Contact forces on a line: energy bounds for ABCD with masses 6 : 1 : 2 : 3

Particles on a continuous line, at zero total momentum, have H = Σpᵢ²/2mᵢ − Σgᵢⱼ δ(xᵢ − xⱼ), with ħ = 1, masses m_A = 6, m_B = 1, m_C = 2 and m_D = 3, and couplings g_AB = 1, g_AC = 2, g_AD = 0, g_BC = 3, g_BD = 2 and g_CD = 1. Bound the bottom E of the spectrum of ABCD, and test its stability.

Bounds given as decimals are rounded outwards (lower ones down, upper ones up), and decimal values of ε down. Percentages come from the printed numbers.

Pairs. If the kinetic energy is shared out as Σaᵢⱼpᵢⱼ², with pᵢⱼ conjugate to xᵢ − xⱼ, each attractive pair contributes at least −g²/4a. With μ the reduced mass, the naive a = 1/(6μ) drops the pairs' overall motion, and Hall and Post's a = (mᵢ + mⱼ)/(2μΣm) does not. Their optimized version also mixes spectators' momenta into each pᵢⱼ (particles are numbered alphabetically). Percentages are gaps to the best upper bound, relative to its size.
The attractive pairs AB, AC, BC, BD and CD get a = (7/36, 1/9, 1/4, 2/9, 5/36) and E ≥ −9/7 − 9 − 9 − 9/2 − 9/5 = −1791/70 (109%), or a = (49/144, 2/9, 3/16, 2/9, 25/144) and E ≥ −36/49 − 9/2 − 12 − 9/2 − 36/25 ≥ −23.18 (89%). With p₁₂ = (p₁ − p₂)/2 + (29/152)p₃ + (17/152)p₄, p₁₃ = (p₁ − p₃)/2 − (1/45)p₂ + (1/30)p₄, p₂₃ = (p₂ − p₃)/2 − (31/148)p₁ − (7/74)p₄, p₂₄ = (p₂ − p₄)/2 − (1/60)p₁ + (1/90)p₃ and p₃₄ = (p₃ − p₄)/2 + (7/38)p₁ + (2/19)p₂, the shares can be a = (0.16145, 0.25908, 0.50022, 0.36870, 0.16342), rounded down, and E ≥ −14.15 (16%).

Orderings. Cut space into the orderings of the particles, and split each contact's g into shares y and y′ for the two orderings that meet there. In one ordering, give the particles numbers u that step up by y from left to right. Completing the squares |∂ᵢΨ + 2mᵢuᵢΨ|², with Σmu shifted to 0, absorbs those shares and leaves the energy ε = −2[Σmu² − (Σmu)²/Σm], so E ≥ min ε. One choice is y = g/2. Another is Barta's, 2mᵢuᵢ = −∂ᵢ ln ψ for ψ = exp(−Σκᵢⱼ|xᵢ − xⱼ|) with κ = μg, and then ε is ψ's local energy. Mirror images are counted together.
Here κ = 6/7 (AB), 3 (AC), 0 (AD), 2 (BC), 3/2 (BD) and 6/5 (CD).
ordering | ε for y = g/2 | 2mu from ψ | its ε
ABCD | −30 | −27/7, −37/14, 19/5, 27/10 | −669/70
ABDC | −33/2 | −27/7, −37/14, 3/10, 31/5 | −201/14
ACBD | −105/2 | −27/7, −1/5, 19/14, 27/10 | −237/70
ACDB | −33/2 | −27/7, −1/5, −3/10, 61/14 | −753/70
ADBC | −21 | −27/7, −27/10, 5/14, 31/5 | −849/70
ADCB | −15/2 | −27/7, −27/10, 11/5, 61/14 | −921/70
BACD | −12 | −61/14, −15/7, 19/5, 27/10 | −147/10
BADC | −35/24 | −61/14, −15/7, 3/10, 31/5 | −39/2
BCAD | −105/8 | −61/14, −11/5, 27/7, 27/10 | −921/70
BDAC | −35/6 | −61/14, 3/10, −15/7, 31/5 | −39/2
CABD | −33/2 | −31/5, 15/7, 19/14, 27/10 | −849/70
CBAD | −105/8 | −31/5, −5/14, 27/7, 27/10 | −849/70
Halving is limited by ACBD, where u = (0, 1, 5/2, 7/2) and E ≥ −2[45 − 15²/12] = −105/2 (329%). Barta's choice is limited by BADC, and gives E ≥ −39/2 (59%).

Best shares. Maximizing min ε, with y + y′ ≥ g at each contact, is a convex problem, whose solution is rounded here. The last column compares its multipliers with the orderings' probabilities in the best one-term trial state, each rounded so that they add up to 1.
ordering | y | ε | probability
ABCD | −0.55, 1.99, −0.14 | −12.58 | 0.063 / 0.080
ABDC | −0.61, 1.3, 1.14 | −12.63 | 0.053 / 0.050
ACBD | 0.56, 1.01, 0.06 | −12.55 | 0.067 / 0.111
ACDB | 0.64, 0.07, 1.94 | −12.59 | 0.094 / 0.101
ADBC | −0.16, 0.7, 1.34 | −12.45 | 0.057 / 0.054
ADCB | −0.12, 0.93, 1.66 | −12.60 | 0.083 / 0.078
BACD | 1.55, 1.11, −0.24 | −12.49 | 0.108 / 0.100
BADC | 1.61, 0.15, 1.24 | −12.62 | 0.078 / 0.062
BCAD | 1.54, 0.89, 0.12 | −12.60 | 0.116 / 0.107
BDAC | 1.79, −0.15, 1.36 | −12.53 | 0.116 / 0.087
CABD | 1.44, 0.56, 0.21 | −12.48 | 0.088 / 0.096
CBAD | 1.46, 0.44, 0.16 | −12.63 | 0.077 / 0.074
So E ≥ −12.63, and with six decimals in y, E ≥ −12.56 (2.5%, 0.08 s).

Upper bounds. The state exp(−Σ c × gap between neighbours) is continuous if each rate c depends only on the two groups that the gap separates, and an ordering then has weight Π1/c, as does its mirror image.
Barta's ψ has c = 27/7 (A|BCD), 61/14 (B|ACD), 31/5 (C|ABD), 27/10 (D|ABC), 13/2 (AB|CD), 142/35 (AC|BD) and 459/70 (AD|BC), and the weighted mean of its ε gives E ≤ −11.51. Rates (5.1, 4.1, 5.9, 3.7, 7.1, 5.1, 6.6) give −12.08, and a sum of six such terms gives −12.25 (4.8 s).

Result. The same method bounds the fragments, whose energies are the break-up thresholds. For the whole cluster, −12.56 ≤ E ≤ −12.25. The thresholds obey E(ABC) ≥ −8.08, E(BCD) ≥ −6.72, E(BD) + E(AC) ≥ −4.50 and E(ACD) ≥ −3.93, and the rest are no lower than the last, so ABCD is stable by at least 4.1.